Extended Bose–Hubbard model on the square lattice at fixed chemical potential: moment bootstrap

Each site of the infinite square lattice holds any number of bosons, n = b†b. A site has 4 neighbours.
H = −Σ_⟨ij⟩ (b_i†b_j + h.c.) + 2 Σ_⟨ij⟩ n_i n_j + 8 Σ n_i(n_i − 1) − 11 Σ n_i.
Bound e, the lowest energy per site over all particle numbers.

Bounds and proved ranges are rounded outwards (lower ends down, upper ends up). Gaps come from the rounded bounds.

For a first lower bound, dropping (b_i − b_j)†(b_i − b_j) ≥ 0 and n_i n_j ≥ 0 from every bond leaves 8n(n − 1) − 15n on each site. For n = 0, 1, 2, … this convex function starts 0, −15, −14, 3, so e ≥ −15.

Trial states give the upper bounds −7.469 from a mean-field product with ⟨n⟩ = 0.90 and |⟨b⟩| = 0.66; −7.619 from a product of clusters of 4 sites.

The bootstrap works with the moments of a large periodic lattice's ground state, which stays a ground state when averaged over the space group, complex conjugation and the global phase. Let 1 be a neighbour of site 0, and average over the choices. Then
e = −11⟨n⟩ + 8⟨b†²b²⟩ − 4⟨b₀†b₁⟩ + 4⟨n₀n₁⟩.
Minimizing this under constraints that the ground state obeys gives a lower bound. For any operators O, the matrix ⟨O†O′⟩ is positive (positivity), and ⟨[H, O]⟩ = 0 (stationarity). As no O can lower the energy, the matrix G(O, O′) = ½⟨O†[H, O′] + O′†[H, O]⟩ is positive too (stability). For example,
G(b, b) = 11⟨n⟩ − 16⟨b†²b²⟩ + 4⟨b₀†b₁⟩ − 8⟨n₀n₁⟩
G(b†, b†) = −11 + 29⟨n⟩ + 16⟨b†²b²⟩ − 4⟨b₀†b₁⟩ + 8⟨n₀n₁⟩
G(n, n) = 4⟨b₀†b₁⟩
G(b², b²) = 6⟨b†²b²⟩ − 32⟨b†³b³⟩ + 8⟨b₀†²b₀b₁⟩ − 16⟨b₀†²b₁†b₀²b₁⟩
G(b†b², b†b²) = −5⟨b†²b²⟩ − 37⟨b†³b³⟩ − 16⟨b†⁴b⁴⟩ + 8⟨b₀†²b₀b₁⟩ − 8⟨b₀†²b₁†b₀²b₁⟩ + 4⟨b₀†³b₀²b₁⟩ − 8⟨b₀†³b₁†b₀³b₁⟩
G(b†², b†²) = −12 + 200⟨n⟩ + 186⟨b†²b²⟩ + 32⟨b†³b³⟩ − 16⟨b₀†b₁⟩ + 64⟨n₀n₁⟩ − 8⟨b₀†²b₀b₁⟩ + 16⟨b₀†²b₁†b₀²b₁⟩
G(b, b†b²) = −5⟨b†²b²⟩ − 16⟨b†³b³⟩ + 4⟨b₀†²b₀b₁⟩ − 8⟨b₀†²b₁†b₀²b₁⟩

The first rung is positivity for the operators 1, b₀², b₀³, and b, b† and n on site 0 and its 4 neighbours. Later rungs add stationarity and stability, which grow with the moments in use, and these groups of operators with their adjoints (not counting any that the first rung has):
hops (8 operators): b_i†b_j, n_j on bonds at site 0
far (40 operators): b within three steps
two-step (28 operators): b_i†b_k for two-step paths that contain site 0
cubics (42 operators): b_i, n_i b_i, n_i b_j, b_i†b_j² on the hops' bonds
pairs (17 operators): b_i², b_i b_j there
quartics (25 operators): b_i†²b_i², b_i†²b_i b_j, n_i n_j there
integers: ⟨O†(n₀ − m)(n₀ − m − 1)O′⟩ is positive, for m = 0…3 and O of degree 2 or less
Each dual certificate is checked in interval arithmetic. Its residual is controlled by a priori bounds ⟨b†ᵏbᵏ⟩ ≤ 2.0, 1.9, 1.0, 0.54, … for k = 1, 2, …, which follow from G(bᵏ, bᵏ) ≥ 0.

Each row keeps the earlier constraints. Where there was a choice, the first column shows the gap that each candidate would leave, and the best was taken. Gaps to −7.619 are relative to the size of the best trial state's hopping energy, which is 1.84.
gap if added | added | moments | largest matrix | e ≥ | gap | seconds (other candidates excluded)
– | first rung | 9 | 6 | −11.001 | 184% | 0.02
– | stationarity and stability | 21 | 6 | −11.001 | 184% | 0.02
hops 54%, far 184%, two-step 113%, cubics 64%, pairs 184%, quartics 184%, integers 165% | hops | 66 | 14 | −8.608 | 54% | 0.05
far 54%, two-step 45%, cubics 41%, pairs 49%, quartics 42%, integers 54% | cubics | 89 | 26 | −8.377 | 41% | 0.08
far 38%, two-step 37%, pairs 39%, quartics 35%, integers 38% | quartics | 425 | 39 | −8.270 | 35% | 0.6
far 29%, two-step 28%, pairs 34%, integers 32% | two-step | 445 | 67 | −8.132 | 28% | 0.7
far 25%, pairs 26%, integers 25% | far | 868 | 67 | −8.070 | 25% | 2
pairs 23%, integers 22% | integers | 878 | 67 | −8.015 | 22% | 3
– | pairs | 878 | 67 | −8.013 | 21% | 3
The last rung has 59 stationarity equations. Its gap is 39% without stability, 28% without quartics, 27% without hops, 26% without cubics, 25% without two-step, 25% without far, 23% without integers, 22% without stationarity and 22% without pairs.

Some optimal moments of the first and last rungs follow. They are uncertified, and quantities at an optimum use their unrounded values. Extremizing a moment on the last rung, with the energy held below the best trial state's, proves a range for it. A dash marks a first-rung moment that isn't in e.
moment | first rung | last rung | proved range
⟨n⟩ | 1.00 | 0.91 | 0.76 to 1.04
⟨b†²b²⟩ | 0.00 | 0.13 | 0.04 to 0.26
⟨b₀†b₁⟩ | 1.00 | 0.53 | 0.25 to 0.65
⟨n₀n₁⟩ | 1.00 | 0.77 | 0.44 to 1.04
⟨b†³b³⟩ | – | 0.008 | −0.001 to 0.019
At the last optimum, G(b, b†b²)² ≤ G(b, b) G(b†b², b†b²) reads 0.413² ≤ 3.89 × 0.455. The bounds leave open whether the density is exactly 1. In all, −8.013 ≤ e ≤ −7.619. Fitted to the last rung's moments, the operator A ≈ b₀ + 2.73n₀b₀ − 0.63 Σ_j b_j + 0.1n₀ Σ_j b_j + 0.014 Σ_j n_j b_j has ⟨A†A⟩ = 0.051 before rounding, against 0.91 for its first term alone, so its square is a nearly tight constraint.

With stationarity, stability, hops, cubics and quartics added, at other chemical potentials:
coefficient of Σ n | e ≥ | trial state's e | ⟨n⟩
−3 | −2.35 | −1.89 | 0.36 to 0.69
−7 | −4.92 | −4.34 | 0.53 to 0.93
−15 | −12.14 | −11.50 | 0.86 to 1.20
−19 | −16.60 | −15.90 | 0.99 to 1.39